Bazley's bounds for two anyons with statistics parameter 3/4 in a trap, with van der Waals repulsion

Two anyons in a plane gain the phase exp(iπα), α = 3/4, on exchange, and their wavefunction vanishes at contact. They have H = ½(p₁² + p₂² + r₁² + r₂²) + V in oscillator units, with V = 200/r⁶ at distance r. E is the lowest level with relative angular momentum α and an unexcited centre of mass.

Bounds are rounded outwards (lower ones down, upper ones up). Gaps come from the printed numbers.

Write the state as f(r) times the free r^(3/4) exp(−r²/4). On f, H = 11/4 + K + V, and means ⟨…⟩ have the weight r^(5/2) exp(−r²/2). Here Krᵏ = k rᵏ − k(k + 3/2) rᵏ⁻², so Kr² = −7 + 2r². ⟨Krᵏ⟩ = 0 gives ⟨r²⟩ = 7/2, ⟨r⁴⟩ = 77/4, ⟨r⁶⟩ = 1155/8, ⟨r⁸⟩ = 21945/16 and ⟨r¹⁰⟩ = 504735/32.

K has eigenfunctions f₀ = 1 and f₁ = 1 − (2/7)r², at 0 and 2, and ⟨f₁²⟩ = ⟨1 − (4/7)r² + (4/49)r⁴⟩ = 1 − 2 + 11/7 = 4/7. If P projects on the first n, Schwarz's inequality gives Bazley's V ≥ P(PV⁻¹P)⁻¹P. K plus this smaller operator is an n × n matrix with all other levels untouched, so its levels are lower bounds. V⁻¹ = r⁶/200 needs
⟨f₀|r⁶|f₀⟩ = ⟨r⁶⟩ = 1155/8
⟨f₀|r⁶|f₁⟩ = ⟨r⁶ − (2/7)r⁸⟩ = 1155/8 − 3135/8 = −495/2
⟨f₁|r⁶|f₁⟩ = ⟨r⁶ − (4/7)r⁸ + (4/49)r¹⁰⟩ = 1155/8 − 3135/4 + 72105/56 = 9075/14.
Normalized, V⁻¹ ≈ [[0.7219, −1.637], [−1.637, 5.672]], which is inverted before rounding.
n = 1 gives the level 200/(1155/8) ≈ 1.385 < 2, so E − 11/4 ≥ 1.385.
For n = 2, inverting and adding K gives [[4.010, 1.157], [1.157, 2.510]], with lowest eigenvalue 3.26 − √(0.75² + 1.157²) ≈ 1.881 < 4, so E − 11/4 ≥ 1.881.

Against the weight's r^(5/2), ⟨r⁻⁶⟩ diverges, so first-order theory gives no upper bound. Here are the bounds on E − 11/4, with gaps relative to V's shift of this level, about 2.06.
n | lower | below the final upper bound
1 | 1.385 | 33%
2 | 1.881 | 8.4%
4 | 1.938 | 5.7%
8 | 2.0467 | 0.40%
16 | 2.0532 | 0.088%
32 | 2.054953 | 0.0030%
Inner projections and Rayleigh–Ritz on 24 powers of r, odd ones included and the trial ones starting at r² (0.24 s), give 2.0550089 ≤ E − 11/4 ≤ 2.0550144. Altogether 4.8050089 ≤ E ≤ 4.8050144.